Raising a lower bound a few operators at a time: 6 electrons in 5 orbitals of azetidine

Azetidine (C₃H₇N, SMILES C1CNC1, with its heavy atoms numbered from the left). Bond lengths in Å: C1–C4 1.53; C4–H10 1.10. We keep 6 electrons in 5 localized RHF/6-31G orbitals, and freeze the other 26. Filled in the mean field: 1 = σ(C1–C4), 2 = σ(C4–H10), 3 = sp(N). Empty: 4 = σ*(C1–C4), 5 = σ*(C4–H10).

Let a_p and b_p remove an up and a down electron from orbital p, and E_pq = a_p†a_q + b_p†b_q. Then H = Σ h_pq E_pq + ½ Σ (pq|rs) (E_pq E_rs − δ_qr E_ps) is defined by these rounded integrals, with h_pq = h_qp and (pq|rs) = (qp|rs) = (rs|pq). Any others are set to zero. That can drop small repulsion integrals. With that and the rounding, this H is only a model of the active space. Energies are in millihartree.
h11 = −2692, h22 = −2638, h33 = −2200, h44 = −1818, h55 = −1779, h12 = −130, h13 = 23, h14 = 240, h15 = −27, h23 = 63, h24 = 46, h25 = −249, h34 = −6, h35 = 11, h45 = 14
(11|11) = 676, (11|22) = 400, (11|33) = 269, (11|44) = 616, (11|55) = 410, (22|22) = 688, (22|33) = 249, (22|44) = 408, (22|55) = 635, (33|33) = 719, (33|44) = 267, (33|55) = 259, (44|44) = 609, (44|55) = 418, (55|55) = 635
(12|12) = 17, (14|14) = 154, (15|15) = 18, (23|23) = 2, (24|24) = 21, (25|25) = 158, (35|35) = 7, (45|45) = 22
(11|12) = 17, (11|13) = −7, (11|14) = −3, (11|15) = 4, (11|23) = −6, (11|24) = −31, (11|25) = 94, (11|34) = 3, (11|35) = −8, (11|45) = −7, (22|12) = 21, (22|13) = −4, (22|14) = −100, (22|15) = 25, (22|23) = 4, (22|24) = −5, (22|34) = 2, (22|35) = −26, (22|45) = −10, (33|12) = −5, (33|13) = 3, (33|14) = −27, (33|15) = −9, (33|23) = −6, (33|24) = 5, (33|25) = 39, (33|34) = −3, (33|35) = 45, (33|45) = 10, (44|12) = 11, (44|13) = −6, (44|23) = −6, (44|24) = −23, (44|25) = 100, (44|34) = 3, (44|35) = −8, (55|12) = 14, (55|13) = −4, (55|14) = −106, (55|15) = 17, (55|23) = 4, (55|25) = −4, (55|34) = 2, (55|35) = −25, (55|45) = −3
(12|14) = −10, (12|15) = 15, (12|24) = −17, (12|25) = 7, (12|45) = −16, (14|15) = −4, (14|23) = 2, (14|24) = −4, (14|25) = −43, (14|34) = −2, (14|35) = 4, (14|45) = −4, (15|24) = −14, (15|25) = −4, (15|45) = −18, (23|25) = −11, (24|25) = −5, (24|45) = 18, (25|35) = 6, (25|45) = 7

E₀ is the lowest energy of this finite-basis H for 6 electrons with total spin 0. ⟨H⟩ is linear in the moments γ_pq = ⟨E_pq⟩ and Γ(pq|rs) = ⟨E_pq E_rs⟩ − δ_qr γ_ps, the spin-free one- and two-electron reduced density matrices (RDMs). As H is real, we can take the state to be real, with γ_pq = γ_qp and Γ(pq|rs) = Γ(rs|pq) = Γ(qp|sr). Minimizing ⟨H⟩ over all values of the moments that meet a chosen set of necessary conditions is a semidefinite program, and gives a lower bound (the variational 2-RDM method, or bootstrap).

Our operators are the excitations E_pq, the triplet excitations M_pq = √6 b_p†a_q, the singlet pairs S_pq = b_q a_p + b_p a_q, the triplet pairs T_pq = √6 a_q a_p, the hole pairs S† and T†, and c_p = √2 a_p and c†. The square roots only clear fractions. Averaging a state over all directions of its spin leaves γ and Γ unchanged, so we always do so, for trial states too. Then γ and Γ determine the averages of our operators' products. Normal ordering gives
⟨E_pq†E_rs⟩ = δ_pr γ_qs + Γ(qp|rs)
⟨M_pq†M_rs⟩ = 3δ_pr γ_qs − Γ(qp|rs) − 2Γ(qs|rp)
⟨S_pq†S_rs⟩ = Γ(pr|qs) + Γ(ps|qr)
⟨T_pq†T_rs⟩ = Γ(pr|qs) − Γ(ps|qr)
For holes, add 2δ_pq w_rs + 2δ_rs w_pq − δ_ps w_rq − δ_rq w_ps to each Γ(pq|rs), where w = δ − γ.

The N-representability conditions that we impose are:
- Sum rules, two for the number of electrons and one for the total spin: Σ γ_pp = 6, Σ_r Γ(pq|rr) = 5γ_pq and Σ_r Γ(pr|rq) = −γ_pq.
- Box bounds: 0 ≤ γ_pp ≤ 2, 0 ≤ Γ(pp|qq) ≤ 4, and any other γ is within ±1 and Γ within ±2.
- ⟨A†A⟩ ≥ 0 for each single operator A above.
- The square O†O has ⟨O†O⟩ ≥ 0 for every real combination O of the operators in a chosen basis, so that their moment matrix ⟨A†B⟩ is positive semidefinite. It has a block for each type of operator, and the constant 1 counts as type E. Complete blocks give the P (S, T), Q (S†, T†) and G (E, M) conditions.

This H is small enough to diagonalize, so we do that first. To make a trial state, we take the main kets of the exact lowest state, and optimize and round their amplitudes. This trial state, which we don't normalize, gives an upper bound. In its kets, pq creates the singlet pair a_p†b_q† + a_q†b_p†, and pp creates a_p†b_p†.
ψ = 500|11 22 33⟩ − 45|11 33 55⟩ − 45|22 33 44⟩ − 6|12 33 45⟩ + 5|14 25 33⟩ − 4|11 33 44⟩ − 4|12 33 44⟩ + 4|33 44 55⟩ + 3|11 23 55⟩ − 3|12 33 55⟩ − 3|22 33 55⟩
Its energy is U ≈ −9374.187, and its correlation energy, counted from its first ket, is 31. The orbitals hold 1.98, 1.98, 2.00, 0.02 and 0.02 electrons. By the gap we mean U minus the lower bound, and by a gain or loss a rise or fall of the lower bound. We also solve with complete blocks beforehand, and use that bound and E₀ to judge our progress and decide when to stop.

We start with the operators that come nearest to annihilating ψ, those whose ⟨A†A⟩ in ψ is under 0.3 times its average over all states with this number and spin:
Block E: all but the constant, E11, E22, E33, E41, E42, E43, E51, E52 and E53
Block M: all but M41, M42, M43, M51, M52 and M53
Block S: all but S11, S12, S13, S22, S23 and S33
Block S†: all but S44†, S45† and S55†
Block T: all but T12, T13 and T23
Block T†: all but T45†
Block c: c4, c5
Block c†: c1†, c2†, c3†
The bound is then −10417.

At each step we look for single operators or small groups that would rule out the current minimizer, and shortlist them, mainly by cheap estimates that use ψ. We try each candidate by solving again, and keep the one that raises the bound most per operator. Those that we show or work through are picked afterwards: the winner, and a sample that favours large gains and violations. Choices are made before rounding, and ties or very near ties are broken arbitrarily. Gains, losses and computed bounds follow from the rounded gaps, so a very small gain or loss shows as zero. Moments, matrix entries, weights and other diagnostics are each rounded from unrounded values, so they can disagree in the last digits, or show as zero when small. Numbers are computed in floating point unless they are called proved. Proved bounds are rounded outwards, and the windows between them come from the printed numbers, as do percentages. By the minimizer we mean the optimal moments, taken near their analytic centre if they aren't unique.

The dual solution is a certificate: it writes ⟨H⟩ as the bound plus nonnegative terms, such as weighted squares. A term's slack is its value in ψ, so the slacks add up to the gap and show where the bound, or ψ, falls short. In a tight certificate, an operator's square can therefore have a large weight only if the operator nearly annihilates ψ. A certificate's split into squares isn't unique, so squares that we quote in different places can come from different splits.

Step 1. The gap is 1043. We try 38 candidates.
Terms with most slack, taking at most one from each block: 158(2 + Γ(25|25)) has 288; 154(2 + Γ(14|14)) has 281.
The off-diagonal moments that lower the minimizer's energy most, relative to ψ, are Γ(11|25) = −2 (0.00 in ψ; coefficient 188 in ⟨H⟩, counting every term with this moment), Γ(25|25) = −2 (−0.18 in ψ; coefficient 158 in ⟨H⟩), Γ(14|14) = −2 (−0.18 in ψ; coefficient 154 in ⟨H⟩) and Γ(14|25) = 2 (0.06 in ψ; coefficient −86 in ⟨H⟩).
As a check, we then solve for each operator not yet in block E, with these gains: the constant → 14; E11 → 14; E22 → 14; E33 → 14; E41 → 514; E42 → 141; E43 → 14; E51 → 133; E52 → 528; E53 → 66.
And for each not yet in block M: M41 → 424; M42 → 277; M43 → 22; M51 → 276; M52 → 456; M53 → 50.
And for each not yet in block S: S11 → 348; S12 → 154; S13 → 16; S22 → 368; S23 → 34; S33 → 18.
And for each not yet in block S†: S44† → 364; S45† → 162; S55† → 401.
And for each not yet in block T: T12 → 10; T13 → 8; T23 → 10.
And for each not yet in block T†: T45† → 14.
And for each not yet in block c: c1 → 4; c2 → 6; c3 → 4.
And for each not yet in block c†: c4† → 4; c5† → 10.
The best of these is also the best of our candidates. We keep E52, which moves an electron from σ(C4–H10) to σ*(C4–H10). To see why E25 and E52 go together, note that E25|11 33 55⟩ = E52|11 22 33⟩. These kets have amplitudes −45 and 500 in ψ, so they cancel in E25 + 0.09 E52. Its square averages to 0.0022 in ψ, against 0.018 for E25 alone. The new certificate has E52 in the square of E25 − 0.54 E14 + 0.2 E52 + 0.08 E31 + …, with weight 394, and its cross terms with E52 supply all of the coefficient 158 of Γ(25|25) in ⟨H⟩.

Step 2. The gap is 515. We try 30 candidates, and show 8.
Terms with most slack: 154(2 + Γ(14|14)) has 281.
(a) The minimizer has Γ(14|34) = 2 (0.00 in ψ; coefficient −4 in ⟨H⟩) and Γ(14|24) = 2 (0.02 in ψ; coefficient −8 in ⟨H⟩). For A = M24, B = M34 and C = M41,
⟨A†A⟩ = 3γ44 − 2Γ(22|44) − Γ(24|42) = 0.00
⟨A†B⟩ = −2Γ(23|44) − Γ(24|43) = 0, ⟨B†B⟩ = 3γ44 − 2Γ(33|44) − Γ(34|43) = 0.00
⟨A†C⟩ = −3Γ(14|24) = −6, ⟨B†C⟩ = −3Γ(14|34) = −6, ⟨C†C⟩ = 3γ11 − 2Γ(11|44) − Γ(14|41) = 5.96
So O = A + B + C has ⟨O†O⟩ = −18, against 5.9 in ψ.
Adding M41 would constrain Γ(14|14), Γ(15|24), Γ(14|15), Γ(14|35) and 2 more, whose box-bound terms have slack 281 + 56 + 16 + 16 + 24 = 393. It gains 369.
(b) The minimizer has Γ(14|34) = 2 (0.00 in ψ; coefficient −4 in ⟨H⟩), Γ(14|24) = 2 (0.02 in ψ; coefficient −8 in ⟨H⟩), γ11 = 1.99, γ44 = 0.01, Γ(14|41) = 0.01, Γ(24|42) = −0.01, Γ(24|43) = 0 and Γ(34|43) = −0.01. For O = E24 + E34 − E41,
⟨O†O⟩ = [γ44 + Γ(24|42)] + [γ44 + Γ(34|43)] + [γ11 + Γ(14|41)] + 2Γ(24|43) − 2Γ(14|24) − 2Γ(14|34) = 0.00 + 0.00 + 2.00 + 0.00 − 4.00 − 4.00 = −6.00, against 2.0 in ψ.
Adding E41 would constrain Γ(14|14), Γ(14|15), Γ(14|35), Γ(14|24) and Γ(14|34), whose box-bound terms have slack 281 + 16 + 16 + 16 + 8 = 337. It gains 343.
Gains from other candidates: E11 → 2; M51 → 117; S11 → 332; S33 → 16; S44† → 349; T12 → 46.
We keep M41, which moves an electron from σ(C1–C4) to σ*(C1–C4) and flips its spin. Note that M14|22 33 44⟩ = −M41|11 22 33⟩. These kets have amplitudes −45 and 500 in ψ, so they cancel in M14 − 0.09 M41. Its square averages to 0.0012 in ψ, against 0.049 for M14 alone. The new certificate has M41 in the square of M14 − 0.27 M25 − 0.2 M41 + 0.15 M54 + …, with weight 126, and its cross terms with M41 supply all of the coefficient 154 of Γ(14|14) in ⟨H⟩.

In tables, O combines the new operators, and perhaps some already in the basis, so that its square has a negative average at the minimizer.

Step 3. The gap is 145.6. We try 26 candidates, and show 8.
Off the diagonal, the energy is lowered most by Γ(24|24) = −2 (−0.02 in ψ; coefficient 21 in ⟨H⟩), Γ(15|15) = −2 (−0.01 in ψ; coefficient 18 in ⟨H⟩) and Γ(25|25) = −0.32 (−0.18 in ψ; coefficient 158 in ⟨H⟩).
The minimizer has Γ(35|35) = −2 (0.00 in ψ; coefficient 7 in ⟨H⟩), γ33 = 2.00, γ55 = 0.05, Γ(33|33) = 2.00 and Γ(55|55) = 0.00. For O = S33† + 0.6 S55†,
⟨O†O⟩ = [4 − 4γ33 + 2Γ(33|33)] + 0.36[4 − 4γ55 + 2Γ(55|55)] + 2.4Γ(35|35) = 0.00 + 1.37 − 4.80 = −3.43, against 1.4 in ψ.
Adding S55† would constrain Γ(15|15) and Γ(35|35), whose box-bound terms have slack 36 + 14 = 50. It gains 64.6.
Other candidates:
add | O | ⟨O†O⟩ | in ψ | gain
E42 | E24 + 0.6 E42 | −1.7 | 0.69 | 46.3
E43 | E15 − 0.4 E43 | −0.49 | 0.32 | 15.4
E51 | E15 + 0.6 E51 | −1.7 | 0.69 | 55.9
M42 | M24 − 0.6 M42 | −5.1 | 2.1 | 52.5
M51 | M15 − 0.6 M51 | −5.1 | 2.1 | 61.8
S13 | S45 + 0.4 S13 | −0.39 | 0.32 | 8.8
S22 | S44 + 0.6 S22 | −3.4 | 1.4 | 52.8
We keep S55†, which puts a singlet pair into σ*(C4–H10). Note that S22†|11 33 55⟩ = S55†|11 22 33⟩. These kets have amplitudes −45 and 500 in ψ, so they cancel in S22† + 0.09 S55†. Its square averages to 0.00026 in ψ, against 0.032 for S22† alone. The new certificate has S55† in the square of S22† − 0.19 S25† + 0.16 S11† + 0.13 S55† + …, with weight 216, and its cross terms with S55† supply all of the coefficient 18 of Γ(15|15) in ⟨H⟩.

Step 4. The gap is 81.0. We try 25 candidates, and show 8.
Terms with most slack: 21(2 + Γ(24|24)) has 42; 8.0(2 + Γ(14|35)) has 16; the square of E14 − 0.61 E25 + 0.27 E55 − 0.21 E52 + … with weight 173 has 10.
Off the diagonal, the energy is lowered most by Γ(24|24) = −2 (−0.02 in ψ; coefficient 21 in ⟨H⟩), Γ(14|25) = 0.25 (0.06 in ψ; coefficient −86 in ⟨H⟩) and Γ(14|35) = −2 (0.00 in ψ; coefficient 8 in ⟨H⟩).
The minimizer has Γ(24|24) = −2 (−0.02 in ψ; coefficient 21 in ⟨H⟩), γ22 = 1.97, γ44 = 0.04 and Γ(24|42) = −0.03. For O = E24 + 0.6 E42,
⟨O†O⟩ = [γ44 + Γ(24|42)] + 0.36[γ22 + Γ(24|42)] + 1.2Γ(24|24) = 0.01 + 0.70 − 2.40 = −1.69, against 0.69 in ψ.
Adding E42 would constrain Γ(24|24), whose box-bound term has slack 42. It gains 42.0.
Other candidates:
add | O | ⟨O†O⟩ | in ψ | gain
E43 | E15 − 0.4 E43 | −0.49 | 0.32 | 14.8
E51 | E34 − 0.4 E51 | −0.50 | 0.31 | 16.7
E53 | E14 + 0.6 E53 | −1.7 | 0.73 | 15.8
M42 | M24 − 0.6 M42 | −5.1 | 2.1 | 48.9
S22 | S44 + 0.6 S22 | −3.4 | 1.4 | 45.3
S44† | S22† + 0.6 S44† | −3.3 | 1.4 | 42.7
T13 | T45 + 0.4 T13 | −1.5 | 1.0 | 15.2
We keep M42, which moves an electron from σ(C4–H10) to σ*(C1–C4) and flips its spin.

Step 5. The gap is 32.1. We try 22 candidates, and show 8.
Slack in each block or other part of the certificate, leaving out any that rounds to zero: box bounds 16.0, E 6.2, M 7.7, S 0.5, S† 1.4, T† 0.3.
Off the diagonal, the energy is lowered most by Γ(14|35) = −2 (0.00 in ψ; coefficient 8 in ⟨H⟩), Γ(14|25) = 0.21 (0.06 in ψ; coefficient −86 in ⟨H⟩) and Γ(14|14) = −0.24 (−0.18 in ψ; coefficient 154 in ⟨H⟩).
The minimizer has Γ(14|35) = −2 (0.00 in ψ; coefficient 8 in ⟨H⟩) and Γ(15|34) = 1.00 (0.00 in ψ; coefficient 0 in ⟨H⟩). For A = T13† and B = T45†,
⟨A†A⟩ = 6 − 3γ11 − 3γ33 + Γ(11|33) − Γ(13|31) = 0.00
⟨A†B⟩ = Γ(14|35) − Γ(15|34) = −3.00, ⟨B†B⟩ = 6 − 3γ44 − 3γ55 + Γ(44|55) − Γ(45|54) = 5.86
So O = A + 0.4B has ⟨O†O⟩ = −1.5, against 0.94 in ψ.
Adding T45† would constrain Γ(14|35), whose box-bound term has slack 16.0. It gains 15.9.
Other candidates:
add | O | ⟨O†O⟩ | in ψ | gain
E41 | E35 + 0.6 E41 | −1.7 | 0.71 | 21.3
E51 | E34 − 0.4 E51 | −0.49 | 0.31 | 15.4
E53 | E14 + 0.6 E53 | −1.7 | 0.73 | 15.3
M51 | M34 − 0.4 M51 | −1.5 | 0.94 | 17.3
S11 | S44 + 0.1 S11 | −0.021 | 0.0012 | 1.8
S44† | S11† + 0.7 S22† + 0.14 S55† + 0.1 S44† | −0.036 | 0.020 | 1.1
S45† | S13† + 0.4 S45† | −0.48 | 0.31 | 16.3
We keep E41, which moves an electron from σ(C1–C4) to σ*(C1–C4). Note that E14|22 33 44⟩ = E41|11 22 33⟩. These kets have amplitudes −45 and 500 in ψ, so they cancel in E14 + 0.09 E41. Its square averages to 0.0022 in ψ, against 0.018 for E14 alone.

Step 6. The gap is 10.79. We try 23 candidates, and show 10.
Slack by part: E 3.1, M 5.2, S 0.4, S† 1.8, T† 0.3.
Terms with most slack: the square of M14 − 0.57 M15 − 0.43 M45 − 0.42 M22 + … with weight 63 has 2.2; the square of E25 − 0.62 E55 + 0.49 E44 − 0.48 E32 + … with weight 81 has 1.8; the square of S22† − 0.19 S25† + 0.18 S11† + 0.17 S23† + … with weight 203 has 1.4.
(a) The minimizer has Γ(15|24) = 0.17 (0.00 in ψ; coefficient −28 in ⟨H⟩). For A = M14, B = M25, C = M41 and D = M52,
⟨A†A⟩ = 3γ44 − 2Γ(11|44) − Γ(14|41) = 0.07
⟨A†B⟩ = −2Γ(12|54) − Γ(14|52) = −0.035, ⟨B†B⟩ = 3γ55 − 2Γ(22|55) − Γ(25|52) = 0.08
⟨A†C⟩ = −3Γ(14|14) = 0.65, ⟨B†C⟩ = −Γ(14|25) − 2Γ(15|24) = −0.40, ⟨C†C⟩ = 3γ11 − 2Γ(11|44) − Γ(14|41) = 5.92
⟨A†D⟩ = −Γ(14|25) − 2Γ(15|24) = −0.40, ⟨B†D⟩ = −3Γ(25|25) = 0.67, ⟨C†D⟩ = −2Γ(12|54) − Γ(14|52) = −0.03, ⟨D†D⟩ = 3γ22 − 2Γ(22|55) − Γ(25|52) = 5.91
So O = A − B − 0.2C + 0.2D has ⟨O†O⟩ = −0.15, against 0.12 in ψ.
Adding M52 gains 2.25.
(b) The minimizer has Γ(55|55) = 0.006 (0.016 in ψ), Γ(25|25) = −0.22 (−0.18 in ψ; coefficient 158 in ⟨H⟩) and Γ(22|22) = 1.97. For O = S55 + 0.1 S22,
⟨O†O⟩ = 2Γ(55|55) + 0.02Γ(22|22) + 0.4Γ(25|25) = 0.012 + 0.039 − 0.088 = −0.037, against 0.0011 in ψ.
Adding S22 gains 4.01.
Gains from other candidates: E11 and E22 → 3.52; E42 → 0.65; E42 and E51 → 1.88; E51 → 0.89; M51 → 1.17; S11 → 2.87; S11 and S22 → 5.32; S44† → 1.12.
We keep S22, which takes a singlet pair from σ(C4–H10). Note that S55|11 33 55⟩ = S22|11 22 33⟩. These kets have amplitudes −45 and 500 in ψ, so they cancel in S55 + 0.09 S22. Its square averages to 0.00071 in ψ, against 0.033 for S55 alone. The new certificate has S22 in the square of S55 − 0.5 S25 + 0.2 S44 + 0.1 S22 + …, with weight 129, and its cross terms with S22 supply 53 of the coefficient 158 of Γ(25|25) in ⟨H⟩.

Step 7. The gap is 6.78. We try 21 candidates, and show 8.
Slack by part: E 1.3, M 3.0, S 0.9, S† 1.3, T† 0.3.
Off the diagonal, the energy is lowered most by Γ(15|24) = 0.15 (0.00 in ψ; coefficient −28 in ⟨H⟩), Γ(25|25) = −0.194 (−0.178 in ψ; coefficient 158 in ⟨H⟩) and Γ(14|14) = −0.192 (−0.178 in ψ; coefficient 154 in ⟨H⟩).
The minimizer has Γ(15|24) = 0.150 (0.00 in ψ; coefficient −28 in ⟨H⟩), Γ(11|22) = 3.92, Γ(12|21) = −1.95, Γ(14|25) = 0.078, Γ(44|55) = 0.015 and Γ(45|54) = −0.001. For O = S45 − 0.1 S12,
⟨O†O⟩ = [Γ(44|55) + Γ(45|54)] + 0.01[Γ(11|22) + Γ(12|21)] − 0.2[Γ(14|25) + Γ(15|24)] = 0.0140 + 0.0197 − 0.0456 = −0.0119, against 0.0086 in ψ.
Adding S12 gains 0.81.
Other candidates:
add | O | ⟨O†O⟩ | in ψ | gain
E42 | E15 − 0.1 E42 | −0.0057 | 0.019 | 0.56
E51 | E24 − 0.7 E15 − 0.1 E51 | −0.018 | 0.018 | 0.95
M51 | M15 − 0.7 M24 − 0.1 M51 + 0.06 M42 | −0.043 | 0.043 | 1.02
M52 | M14 − 0.9 M25 − 0.2 M41 + 0.15 M52 | −0.11 | 0.079 | 2.09
S11 | S55 + 0.9 S44 + 0.1 S11 + 0.1 S22 | −0.059 | 0.0024 | 1.31
S44† | S11† + 0.1 S44† + 0.05 S55† | −0.015 | 0.0081 | 0.96
S45† | S12† − 0.1 S45† | −0.012 | 0.0090 | 0.65
We keep M52, which moves an electron from σ(C4–H10) to σ*(C4–H10) and flips its spin.

Step 8. The gap is 4.69. We try 20 candidates, and show 5.
(a) The minimizer has Γ(15|15) = −0.160 (−0.01 in ψ; coefficient 18 in ⟨H⟩), γ11 = 1.98, γ55 = 0.019, Γ(11|55) = 0.034 and Γ(15|51) = −0.017. For O = M15 − 0.1 M51,
⟨O†O⟩ = [3γ55 − 2Γ(11|55) − Γ(15|51)] + 0.01[3γ11 − 2Γ(11|55) − Γ(15|51)] + 0.6Γ(15|15) = 0.006 + 0.059 − 0.096 = −0.031, against 0.055 in ψ.
Adding M51 gains 1.23.
(b) For O = E15 + 0.1 E51,
⟨O†O⟩ = [γ55 + Γ(15|51)] + 0.01[γ11 + Γ(15|51)] + 0.2Γ(15|15) = 0.0020 + 0.0196 − 0.0320 = −0.0104, against 0.018 in ψ.
Adding E51 gains 0.53.
(c) The minimizer has Γ(11|11) = 1.97, Γ(12|12) = 0.01, Γ(14|14) = −0.201, Γ(22|22) = 1.98, Γ(24|24) = −0.06, Γ(25|25) = −0.18, Γ(44|44) = 0.021, Γ(45|45) = 0.002 and Γ(55|55) = 0.017. For O = S55 + 0.8 S44 + 0.2 S11 + 0.1 S22,
⟨O†O⟩ = 2Γ(55|55) + 1.28Γ(44|44) + 0.08Γ(11|11) + 0.02Γ(22|22) + 3.2Γ(45|45) + 0.8Γ(15|15) + 0.4Γ(25|25) + 0.64Γ(14|14) + 0.32Γ(24|24) + 0.08Γ(12|12) = 0.258 (diagonal) − 0.341 (cross terms) = −0.083, against 0.061 in ψ.
Adding S11 gains 1.97.
Gains from other candidates: E42 → 0.17; S44† → 1.88.
We keep S11, which takes a singlet pair from σ(C1–C4).

Step 9. The gap is 2.723. We try 21 candidates, and show 7.
Terms with most slack: the square of E45 − 0.84 E54 − 0.82 E12 + 0.64 E21 + … with weight 42 has 0.7; the square of T14† + 0.57 T25† − 0.13 T35† + 0.07 T15† + … with weight 120 has 0.30.
(a) The minimizer has Γ(24|24) = −0.049 (−0.016 in ψ; coefficient 21 in ⟨H⟩) and Γ(12|12) = −0.0004 (0.0025 in ψ; coefficient 17 in ⟨H⟩). For A = S11†, B = S22†, C = S44† and D = S55†,
⟨A†A⟩ = 4 − 4γ11 + 2Γ(11|11) = 0.030
⟨A†B⟩ = 2Γ(12|12) = −0.001, ⟨B†B⟩ = 4 − 4γ22 + 2Γ(22|22) = 0.035
⟨A†C⟩ = 2Γ(14|14) = −0.37, ⟨B†C⟩ = 2Γ(24|24) = −0.10, ⟨C†C⟩ = 4 − 4γ44 + 2Γ(44|44) = 3.96
⟨A†D⟩ = 2Γ(15|15) = −0.03, ⟨B†D⟩ = 2Γ(25|25) = −0.37, ⟨C†D⟩ = 2Γ(45|45) = 0.01, ⟨D†D⟩ = 4 − 4γ55 + 2Γ(55|55) = 3.95
So O = A + 0.9B + 0.1C + 0.1D has ⟨O†O⟩ = −0.029, against 0.0007 in ψ.
Adding S44† gains 0.611.
(b) The minimizer has Γ(25|25) = −0.185 (−0.178 in ψ; coefficient 158 in ⟨H⟩). For A = S55, B = S22 and C = S23,
⟨A†A⟩ = 2Γ(55|55) = 0.03541
⟨A†B⟩ = 2Γ(25|25) = −0.3706, ⟨B†B⟩ = 2Γ(22|22) = 3.954
⟨A†C⟩ = 2Γ(25|35) = −0.0417, ⟨B†C⟩ = 2Γ(22|23) = 0.000, ⟨C†C⟩ = Γ(22|33) + Γ(23|32) = 1.98
So O = A + 0.094B + 0.02C has ⟨O†O⟩ = −0.00020, against 0.00062 in ψ.
Adding S23 gains 0.073.
Gains from other candidates: E11 and E22 → 0.700; M51 → 0.113; S12 → 0.084; S45† → 0.023; T45† → 0.081.
We keep S44†, which puts a singlet pair into σ*(C1–C4). The new certificate has S44† in the square of S11† + 0.8 S35† + 0.49 S22† + 0.1 S44† + …, with weight 58, and its cross terms with S44† supply 11 of the coefficient 21 of Γ(24|24) in ⟨H⟩.

Step 10. The gap is 2.112. We try 22 candidates, and show 9.
(a) The minimizer has Γ(15|24) = 0.026 (0.004 in ψ; coefficient −28 in ⟨H⟩) and Γ(45|54) = 0 (0.0007 in ψ; coefficient 22 in ⟨H⟩). For A = S45, B = S55 and C = S12,
⟨A†A⟩ = Γ(44|55) + Γ(45|54) = 0.00419
⟨A†B⟩ = 2Γ(45|55) = −0.0005, ⟨B†B⟩ = 2Γ(55|55) = 0.036
⟨A†C⟩ = Γ(14|25) + Γ(15|24) = 0.0939, ⟨B†C⟩ = 2Γ(15|25) = 0.042, ⟨C†C⟩ = Γ(11|22) + Γ(12|21) = 1.97
So O = A + 0.1B − 0.05C has ⟨O†O⟩ = −0.00044, against 0.00084 in ψ.
Adding S12 gains 0.115.
(b) The minimizer has Γ(44|55) = 0.0042 (0.0017 in ψ) and Γ(11|55) = 0.0360 (0.0337 in ψ). For A = E11, B = E22, C = E44 and D = E55,
⟨A†A⟩ = γ11 + Γ(11|11) = 3.9599
⟨A†B⟩ = Γ(11|22) = 3.9264, ⟨B†B⟩ = γ22 + Γ(22|22) = 3.9591
⟨A†C⟩ = Γ(11|44) = 0.0013, ⟨B†C⟩ = Γ(22|44) = 0.0349, ⟨C†C⟩ = γ44 + Γ(44|44) = 0.0374
⟨A†D⟩ = Γ(11|55) = 0.0360, ⟨B†D⟩ = Γ(22|55) = 0.0015, ⟨C†D⟩ = Γ(44|55) = 0.0042, ⟨D†D⟩ = γ55 + Γ(55|55) = 0.0379
So O = A − B + C − D has ⟨O†O⟩ = −0.0031, against 0.0024 in ψ.
Adding E11 and E22 gains 0.744, and separately they gain 0.034 and 0.032.
Gains from other candidates: E22 → 0.032; E42 → 0.071; E53 → 0.039; M51 → 0.093; S33 → 0.004; S45† → 0.091; T45† → 0.055.
We keep E11 and E22. The sum E11 + E44 counts the electrons in σ(C1–C4) and σ*(C1–C4) together, and that number fluctuates much less than its parts: its variance is 0.00059 in ψ, against 0.034 for E11 alone. The new certificate has E11 in the square of E11 − E22 − 0.98 E55 + 0.96 E44 − 0.7 E12 + …, with weight 84, and its cross terms with E11 supply −118 of the coefficient −260 of γ12 in ⟨H⟩.

With 11 operators added, the bound is −9375.555 and the gap is 1.368. We stop here, because little is left to gain in this way.

Gains from completing one block: E → 0.254; M → 0.149; S → 0.061; S† → 0.047; T → 0.008; T† → 0.034.
Completing every block, which gives all of P, Q and G, would leave a gap of 1.053. Adding the T1 and T2 conditions as well, ⟨O†O + OO†⟩ ≥ 0 for every cubic O, would leave 0.140.

To see which of the first 9 choices still matter, we take each out of the final basis in turn:
operators | gain when added | loss if removed now
E52 | 528 | 10.45
M41 | 369 | 3.03
S55† | 64.6 | 14.66
M42 | 48.9 | 0.039
E41 | 21.3 | 26.53
S22 | 4.01 | 0.450
M52 | 2.09 | 3.05
S11 | 1.97 | 0.466
S44† | 0.611 | 0.655

Call an orbital full if it holds over 1.5 electrons in ψ, empty if under 0.5, and otherwise half-full. This is what the bound loses when a whole class of operators is taken out of the basis, leaving aside the constant and any linear operators:
block | takes electrons from | puts them into | operators | loss
E | full | full | 8 | 2.15
E | empty | full | 6 | 43.5
E | full | empty | 2 | 43.5
E | empty | empty | 4 | 2.14
M | full | full | 9 | 0.187
M | empty | full | 6 | 56.3
M | full | empty | 3 | 56.3
M | empty | empty | 4 | 0.133
S | full, full | – | 2 | 0.906
S | empty, full | – | 6 | 0.076
S | empty, empty | – | 3 | 0.906
S† | – | full, full | 6 | 15.42
S† | – | empty, full | 6 | 0.106
S† | – | empty, empty | 2 | 15.37
T | empty, full | – | 6 | 0.000
T | empty, empty | – | 1 | 0.000
T† | – | full, full | 3 | 0.010
T† | – | empty, full | 6 | 0.138

The sum-of-squares certificate for the conditions that we chose, rounded to rational numbers and verified in exact arithmetic, proves E₀ ≥ −9375.555. These are some of its main squares:
weight | operator | slack
423 | E14 − 0.16 E25 + 0.1 E41 − 0.08 E15 + … | 0.11
390 | E25 − 0.21 E35 − 0.19 E32 − 0.12 E24 + … | 0.11
91 | M14 − 0.27 M25 − 0.22 M44 − 0.2 M11 + … | 0.06
82 | E11 − E22 − 0.97 E55 + 0.96 E44 + … | 0.47
69 | M25 − 0.54 M44 − 0.5 M11 + 0.42 M35 + … | 0.12
65 | S22† + 0.42 S11† − 0.17 S14† + 0.1 S55† + … | 0.03
Since E14 puts an electron into the nearly full σ(C1–C4), it nearly annihilates ψ, and its square averages to only 0.018 there.

With the trial state, we have proved −9375.555 ≤ E₀ ≤ −9374.186, a window of 1.369, or 4.4% of ψ's correlation energy. Our earlier diagonalization gave E₀ ≈ −9374.327, so the lower bound is off by 1.228 and the upper by 0.141.